Casimir inequalities for the spin-(1, ½, ½, ½, ½) Heisenberg chain of corner-sharing hexagons

Each cell n ∈ ℤ has spins aₙ, bₙ, cₙ, dₙ and fₙ of lengths 1, ½, ½, ½ and ½ (ħ = 1), and

H = Σₙ [2 (aₙ·bₙ + aₙ·cₙ + dₙ·aₙ₊₁ + fₙ·aₙ₊₁) + bₙ·dₙ + cₙ·fₙ].

Bound the ground-state energy per cell, e, in exact rationals by adding angular momenta.

Bounds and percentage ranges are rounded outwards (lower ends down, upper ends up), but a fraction's decimal after ≈ is rounded to the nearest. The gap and percentages come from the printed bounds.

Averaged over n, let x = ⟨aₙ·bₙ + aₙ·cₙ + dₙ·aₙ₊₁ + fₙ·aₙ₊₁⟩/4 and y = ⟨bₙ·dₙ + cₙ·fₙ⟩/2, so that e = 8x + 2y. A block here is two groups of spins, with one coupling inside each and one between them. The pairs in a group of total length A add up to [A(A + 1) − Σs(s + 1)]/2, and groups of lengths A ≥ B have a scalar product in [−B(A + 1), AB]. A block's lowest level, averaged over its images under the lattice's symmetries, is a linear inequality on the means, and a linear program combines these.

Single bonds give x ≥ −1 and y ≥ −3/4, so e ≥ −8 − 3/2 = −19/2 = −9.5.

Blocks of three spins:
- b₁·(a₁ + d₁) ≥ −½×(3/2 + 1), so x + y ≥ −5/4 (the last optimum had −7/4).
Then e = 6x + 2(x + y) ≥ −6 − 5/2 = −17/2 = −8.5. An optimal point is x = −1, y = −1/4.

Blocks of four spins:
- a₂·(d₁ + f₁ + b₂) ≥ −1×(3/2 + 1), so x ≥ −5/6 (was −1).
Then e = 6x + 2(x + y) ≥ −5 − 5/2 = −15/2 = −7.5. An optimal point is x = −5/6, y = −5/12.

Blocks of five spins:
- a₂·(d₁ + f₁ + b₂ + c₂) ≥ −1×(2 + 1), so x ≥ −3/4 (was −5/6).
Then e = 6x + 2(x + y) ≥ −9/2 − 5/2 = −7. An optimal point is x = −3/4, y = −1/2. Such blocks of six gain nothing in x and y alone.

All two-group blocks of up to six among seven consecutive spins (ordered a₁, b₁, c₁, d₁, f₁, a₂, …), with 12 unknowns, stay at −7.

From above, take products of blocks in which two groups at full length are coupled to their least total spin. The projection theorem gives the moments, and a bond between blocks has their product. Periods of 1 and 2 cells were searched.
- Single spins, repeated every two cells: point a₁, d₁, f₁, b₂, c₂ up and b₁, c₁, a₂, d₂, f₂ down. Then x = −1/2 and y = −1/4, so e ≤ −9/2 = −4.5.
- Pairs: nothing lower was found.
- Up to five spins, repeated every two cells: couple d₁ + f₁ + b₂ + c₂ (spin 2) with a₂ to total spin 1, pointing down, so that, for example, ⟨d₁·a₂⟩ = −3/4, ⟨dᶻ₁⟩ = −3/8 and ⟨aᶻ₂⟩ = 1/2; likewise d₂ + f₂ + b₃ + c₃ with a₃, pointing up. Then x = −3/4 and y = −9/64, so e ≤ −201/32 ≈ −6.2813.

Numerically, weighted clusters of 11 spins certify e ≥ −6.609 (0.3 s for the best cluster tried), and a matrix-product state of bond dimension 32 certifies e ≤ −6.524 (1 s). The gap between the rational bounds −7 and −201/32 is 0.719, about 11% of |e| ≈ 6.524. By the numerical bounds, the rational lower bound's own error is 54 to 67% of that gap.

The matrix-product state has x = −0.7359 and y = −0.3185 (uncertified). Its excess over −7 is the sum of each inequality's slack times its multiplier:

inequality | slack | multiplier | product
x ≥ −3/4 | 0.0141 | 6 | 0.0846
x + y ≥ −5/4 | 0.1956 | 2 | 0.3912

These products, from the rounded means, add up to 0.4758.

With coupling J on the y bonds, e = 8x + 2Jy. The inequalities above give:

J | optimal x, y | e ≥
0 to 4 | −3/4, −1/2 | −6 − J
4 to 8 | −1/2, −3/4 | −4 − (3/2)J